Moments of a positive wave function for a quadratic-plus-sextic potential on the line

(a) A particle on the line has H = −d²/dx² + V with V = x⁶/4 − 6x² (ħ²/2m = 1). E₀ is its lowest energy among odd states. Enclose E₀ by the method of Handy and Bessis, with no trial state.
(b) As in (a), with V = x⁶/4 − 10x².

Bounds are rounded outwards (lower ones down, upper ones up). Gaps and percentages come from the rounded numbers as printed.

(a) Writing ψ = xf(|x|) makes f a radial function in 3 dimensions, with ∇²f = f″ + 2f′/x and weight x². Below, x stands for |x|.

The lowest eigenfunction f is positive, so μₙ = (x²ⁿ e^(−x⁴/8), f) are moments of a positive measure; set μ₀ = 1. Moving H onto the test function gives Eμₙ = (H(x²ⁿ e^(−x⁴/8)), f), which fixes each next moment.

Eμ₀ = −7μ₁/2 gives μ₁ = −2E/7. Now μ₁ ≥ 0, that is E ≤ 0.

Eμ₁ = −6μ₀ − 3μ₂/2 gives μ₂ = (4E² − 84)/21. By Cauchy–Schwarz, μ₀μ₂ − μ₁² ≥ 0, that is 4E² − 147 ≥ 0. Its real zeros are near −6.0622 and 6.06. It is negative on [−6.06, 0], so E₀ < −6.06.

Eμ₂ = μ₃/2 − 20μ₁ gives μ₃ = (8E³ − 408E)/21. By Cauchy–Schwarz, μ₁μ₃ − μ₂² ≥ 0, that is −4E⁴ + 195E² − 441 ≥ 0. Its real zeros are near −6.80974, −1.54, 1.54 and 6.81. It is negative for E ≤ −6.81, so E₀ > −6.81.

Eμ₃ = 5μ₄/2 − 42μ₂ gives μ₄ = (16E⁴ − 480E² − 7056)/105. By Cauchy–Schwarz, μ₂μ₄ − μ₃² ≥ 0, that is −4E⁶ + 459E⁴ − 12816E² + 9261 ≥ 0. Its real zeros are near −8.27, −6.75273, −0.862, 0.862, 6.75 and 8.27. It is negative on [−6.752, −6.06], so E₀ < −6.752.

So −6.810 ≤ E₀ ≤ −6.752, a gap of 1.3% of the height above the bottom of the well (4.55). Numerically (uncertified) E₀ ≈ −6.7665. On the same scale the lower bound misses it by 0.96%, and the upper bounds 0.000, −6.060 and −6.752 by 149%, 16% and 0.32%.

(b) Eμ₀ = −15μ₁/2 gives μ₁ = −2E/15. Now μ₁ ≥ 0, that is E ≤ 0.

Eμ₁ = −6μ₀ − 11μ₂/2 gives μ₂ = (4E² − 180)/165. By Cauchy–Schwarz, μ₀μ₂ − μ₁² ≥ 0, that is 4E² − 675 ≥ 0. Its real zeros are near −12.990 and 13.0. It is negative on [−12.9, 0], so E₀ < −12.9.

Eμ₂ = −20μ₁ − 7μ₃/2 gives μ₃ = (1240E − 8E³)/1155. By Cauchy–Schwarz, μ₁μ₃ − μ₂² ≥ 0, that is 4E⁴ − 1075E² − 14175 ≥ 0. Its real zeros are near −16.773 and 16.8. It is negative on [−16.7, −12.9], so E₀ < −16.7.

Eμ₃ = −42μ₂ − 3μ₄/2 gives μ₄ = (16E⁴ − 4832E² + 105840)/3465. By Cauchy–Schwarz, μ₂μ₄ − μ₃² ≥ 0, that is 4E⁶ − 1499E⁴ + 69360E² − 2083725 ≥ 0. Its real zeros are near −18.0702 and 18.1. It is negative on [−18.07, −16.7], so E₀ < −18.07.

Eμ₄ = μ₅/2 − 72μ₃ gives μ₅ = (32E⁵ − 13120E³ + 747360E)/3465. It must be positive. Its real zeros are near −18.4835, −8.27, 0, 8.27 and 18.5. It is negative for E ≤ −18.49, so E₀ > −18.49.

So −18.49 ≤ E₀ ≤ −18.07, a gap of 6.9% of the height above the bottom of the well (6.05). Numerically (uncertified) E₀ ≈ −18.295. On the same scale the lower bound misses it by 3.2%, and the upper bounds 0.00, −12.90, −16.70 and −18.07 by 302%, 89%, 26% and 3.7%.